Order of two Bloch levels at k = (0, 0, 1/2) in a base-centred orthorhombic lattice with space group Cmme

A particle in the infinite continuum has H = −∇² + V, with

V = −0.5 C₁ − 0.2 C₂
C₁ = cos z
C₂ = cos x sin y sin 2z

The coordinates are the phases bᵢ·r of the conventional cell's reciprocal basis, so ∇² = ∂x² + 1.5∂y² + 0.5∂z², with energies in units of ħ²b₁²/2m. Reciprocal vectors G = (h, j, l) have integer entries with h + j even, and |G|² = h² + 1.5j² + 0.5l².

At Bloch vector k = (0, 0, 1/2), sector A is even under (x, y, z) → (−x, y, z), (x + π, −y, z) and (−x, −y, −z). Sector B is even under (−x, y, z), and odd under (−x, −y, −z) and (x + π, y, −z). Bound their lowest levels, E_A and E_B, and Δ = E_B − E_A.

Bounds are rounded outwards (lower ones down, upper ones up). Percentages and bounds on Δ come from the printed numbers.

Term by term V ≥ −(0.5×1 + 0.2×1) = −0.7, and subdividing the cell proves V ≥ v = −0.608.

Sector A has symmetrized waves of kinetic energy 0.125, 1.125, 2.625, …, of which seven are needed.

function | kinetic energy t | mean square
f₁ = cos(z/2) | 0.125 | 1/2
f₂ = cos(3z/2) | 1.125 | 1/2
f₃ = cos x sin y sin(z/2) | 2.625 | 1/8
f₄ = cos(5z/2) | 3.125 | 1/2
f₅ = cos x sin y sin(3z/2) | 3.625 | 1/8
f₆ = cos x sin y sin(5z/2) | 5.625 | 1/8
f₇ = cos x sin y sin(7z/2) | 8.625 | 1/8

C₁f₁ = (1/2) f₁ + (1/2) f₂
C₂f₁ = (1/2) f₅ + (1/2) f₆
Vf₁ = −0.25 f₁ − 0.25 f₂ − 0.1 f₅ − 0.1 f₆
C₁f₂ = (1/2) f₁ + (1/2) f₄
C₂f₂ = (1/2) f₃ + (1/2) f₇
Vf₂ = −0.25 f₁ − 0.1 f₃ − 0.25 f₄ − 0.1 f₇

So f₁ has energy θ = 0.125 − 0.25 = −0.125, and squared couplings (after normalization) w₂ = 0.25² = 0.0625, w₅ = 0.1²/4 = 0.0025 and w₆ = 0.1²/4 = 0.0025. Orthogonal to f₁ and f₂, H ≥ t + v ≥ 2.625 − 0.608 = 2.017. So E = −0.1753 is a lower bound if the Schur complement of H − E on f₁ and f₂ is nonnegative. Each other function lowers that by at most the product of its couplings over t + v − E, which leaves 1/2 × [[a, b], [b, c]], with
a = 0.0503 − 0.0025/3.1923 − 0.0025/5.1923 ≥ 0.04903
c = 1.3003 − 0.0025/2.1923 − 0.0625/2.6923 − 0.0025/8.1923 ≥ 1.27564
b = −0.25
As a > 0 and ac ≥ b², E_A ≥ −0.1753. From above, f₁ + u f₂ has energy (−0.125 − 0.5 u + 1.125 u²)/(1 + u²), and u = 0.19 gives E_A ≤ −0.1731.

Sector B starts at t = 0.125, 1.125, 2.625, …, of which seven are needed.

function | t | mean square
g₁ = sin(z/2) | 0.125 | 1/2
g₂ = sin(3z/2) | 1.125 | 1/2
g₃ = cos x sin y cos(z/2) | 2.625 | 1/8
g₄ = sin(5z/2) | 3.125 | 1/2
g₅ = cos x sin y cos(3z/2) | 3.625 | 1/8
g₆ = cos x sin y cos(5z/2) | 5.625 | 1/8
g₇ = cos x sin y cos(7z/2) | 8.625 | 1/8

C₁g₁ = −(1/2) g₁ + (1/2) g₂
C₂g₁ = (1/2) g₅ − (1/2) g₆
Vg₁ = 0.25 g₁ − 0.25 g₂ − 0.1 g₅ + 0.1 g₆
C₁g₂ = (1/2) g₁ + (1/2) g₄
C₂g₂ = (1/2) g₃ − (1/2) g₇
Vg₂ = −0.25 g₁ − 0.1 g₃ − 0.25 g₄ + 0.1 g₇

Here θ = 0.125 + 0.25 = 0.375, and w₂ = 0.25² = 0.0625, w₅ = 0.1²/4 = 0.0025 and w₆ = 0.1²/4 = 0.0025. Keeping g₁ and g₂, with E = 0.295 below 2.625 − 0.608:
a = 0.08 − 0.0025/2.722 − 0.0025/4.722 ≥ 0.0785
c = 0.83 − 0.0025/1.722 − 0.0625/2.222 − 0.0025/7.722 ≥ 0.8
b = −0.25
As a > 0 and ac ≥ b², E_B ≥ 0.295. From above, g₁ + u g₂ has energy (0.375 − 0.5 u + 1.125 u²)/(1 + u²), and u = 0.3 gives E_B ≤ 0.300.

So far 0.4681 ≤ Δ ≤ 0.4753, which already puts A lower. Now let P project on a sector's n functions of least kinetic energy, listed above or not. Ritz's upper bound ignores the rest. Schur's lower bound keeps the couplings to them, but lowers V to −0.608 among them. Aronszajn's lowers W = V + 0.608 ≥ 0 to WP(PWP)⁻¹PW, and also bounds the second level, which Temple's inequality needs.

sector | n | Ritz (upper) | Schur | Aronszajn | Temple | (upper − best lower)/splitting | time
A | 1 | −0.125 | −0.212 | −0.197 | −0.202 | 15% | 5 ms
A | 3 | −0.1731 | −0.1753 | −0.1752 | −0.1787 | 0.45% | 5 ms
A | 7 | −0.17451 | −0.17506 | −0.17505 | −0.17668 | 0.11% | 5 ms
A | 17 | −0.17500595 | −0.17500610 | −0.17500610 | −0.17500733 | 3.2×10⁻⁵% | 6 ms
B | 1 | 0.38 | 0.18 | 0.20 | 0.19 | 38% | 5 ms
B | 3 | 0.2993 | 0.2953 | 0.2955 | 0.2872 | 0.81% | 4 ms
B | 7 | 0.29654 | 0.29608 | 0.29609 | 0.29399 | 0.096% | 5 ms
B | 17 | 0.29612604 | 0.29612568 | 0.29612568 | 0.29612126 | 7.6×10⁻⁵% | 5 ms

Hence 0.47113163 ≤ Δ ≤ 0.47113214, and A is lower. Among all the levels at this k (uncertified), E_A is band 1 and E_B is band 2.

First-order perturbation theory gives Δ = 0.5. Second order gives −0.125 − 0.0625/1 − 0.0025/3.5 − 0.0025/5.5 ≈ −0.1887 for A, which is provably too low, by about 2.9% of |Δ|. For B it gives 0.375 − 0.0625/1 − 0.0025/3.5 − 0.0025/5.5 ≈ 0.3113, which is provably too high, by about 3.2% of |Δ|.

Against E_A ≈ −0.1750061 (from a more precise calculation), at n = 7 the Ritz value, −0.1745143, is 0.0004918 too high and the Schur bound, −0.1750571, is 0.0000510 too low. The omitted part of the state has mean kinetic energy 5.7 and mean potential −0.08 (uncertified), where the bound assumes −0.608. Giving every omitted function the least of their kinetic energies, 5.625, makes the Schur bound −0.1750638, which multiplies its error by 1.1. Using the floor −0.7 instead makes the Schur bound −0.1750668, which multiplies its error by 1.2.